Two bosons and an impurity in a one-dimensional trap

Two identical bosons A of mass 3 and an atom B of mass 1 move on a continuous line, each in a harmonic trap with ħ = ω = 1. Pairs repel by gδ(x − x′), with g(AA) = 0.5 and g(AB) = 2. E is the second level of odd parity of the internal motion, without the centre of mass's ½.

Bounds are rounded outwards (lower ones down, upper ones up). Gaps come from the printed numbers.

In mass-scaled coordinates this is a plane oscillator, where a pair of reduced mass μ makes a δ line of strength γ = g√μ: 0.5√(3/2) = 0.61237 for AA and 2√(3/4) = 1.7321 for AB. Each ordering fills a wedge of angle φ, with cos²φ = (3/2) × (3/4)/3² = 1/8 (69.295°) for AAB and cos²φ = (3/4) × (3/4)/1² = 9/16 (41.410°) for ABA. Free levels are 2, 4, 4, 6, 6, 6, 8, 8, …, and hard cores on all three pairs give 3 + 180°/69.295° in AAB, so 4 ≤ E ≤ 5.598.

In the free states with (3, 0) and (1, 2) quanta along and across AA, √π V = 0.61237 × [[1, 0], [0, 1/2]] + 2 × 1.7321 × [[0.1455, −0.1302], [−0.1302, 0.4521]] ≈ [[1.116, −0.451], [−0.451, 1.872]], with eigenvalues 0.906 and 2.082, so first order estimates 4 + 0.906/√π = 4.511.

Weinstein weakens each line by letting it act on only n Hermite modes. With G their free resolvent, each negative eigenvalue of 1/γ + G(ε) is a level lifted above ε. Take ε = 4.06 and the mode x exp(−x²/2), which leaves 2.56 for the motion across. On one line G = Γ(−1.03)/2Γ(−0.53) = −4.6342. Between lines whose directions differ by θ, √π G = Σⱼ C(2j, j) 4⁻ʲ cos²ʲ⁻¹θ (cos²θ − 2j sin²θ)/(2j + 2 − ε):
AA and AB, θ = 69.295°: √(1/8) × [−1/2.06 + (13/16)/0.06 − (81/512)/1.94 − (205/8192)/3.94 − 0.00367/5.94 + …], so the whole series gives G = 2.5867
AB and the other AB, θ = 180° − 41.410°: −√(9/16) × [−1/2.06 + (5/32)/0.06 − (513/2048)/1.94 − 0.204/3.94 − 0.143/5.94 + …], so G = −0.7995.
On AA and the normalized sum of the AB modes (whose coupling to AA gains √2), 1/γ + G = [[1.6330 − 4.6342, 3.6581], [3.6581, 0.5774 − 4.6342 − 0.7995]], with eigenvalues −7.70 and −0.155. Of three free levels under 4.06, one can stay, so E ≥ 4.06. At 4.11, [[−0.854, 1.924], [1.924, −2.211]] lifts one of three, too few.

Rayleigh–Ritz with polynomials in each wedge's polar coordinates gives upper bounds. Gaps are relative to the shift from 4, about 0.388.
n | trial functions | lower | upper | gap | time
1 | hard cores | 4.06 | 5.60 | 397% | 70 ms
2 | 12 | 4.38 | 4.76 | 98% | 70 ms
4 | 40 | 4.38794 | 4.38808 | 0.036% | 90 ms
8 | 84 | 4.388027 | 4.388043 | 0.0041% | 0.13 s
16 | 180 | 4.3880395 | 4.3880421 | 0.00067% | 0.31 s
32 | 288 | 4.38804157 | 4.38804202 | 0.00012% | 0.78 s
So 4.38804157 ≤ E ≤ 4.38804202. Eight modes give 4.114 without AA (whose trial ⟨V⟩ is 0.215) and 4.163 without AB (whose trial ⟨V⟩ is 0.082).

The same methods enclose the other low levels of this symmetry.
level | free | bounds (lower at n = 8) | all cores hard
lowest | 2 | [2.442024, 2.442031] | 1 + 180°/69.295° ≈ 3.598 in AAB
third | 4 | [4.732898, 4.732900] | 1 + 360°/69.295° ≈ 6.195 in AAB
fourth | 6 | [6.351393, 6.351423] | 5 + 180°/69.295° ≈ 7.598 in AAB
fifth | 6 | [6.683001, 6.683004] | 3 + 360°/69.295° ≈ 8.195 in AAB
sixth | 6 | [6.917347, 6.917349] | 1 + 540°/69.295° ≈ 8.793 in AAB

Scaling all couplings:
g(AA), g(AB) | lower at n = 16 | upper
0.05, 0.2 | 4.0494751 | 4.0494752
0.25, 1 | 4.2200121 | 4.2200126
1, 4 | 4.6313191 | 4.6313281
5, 20 | 5.263676 | 5.263718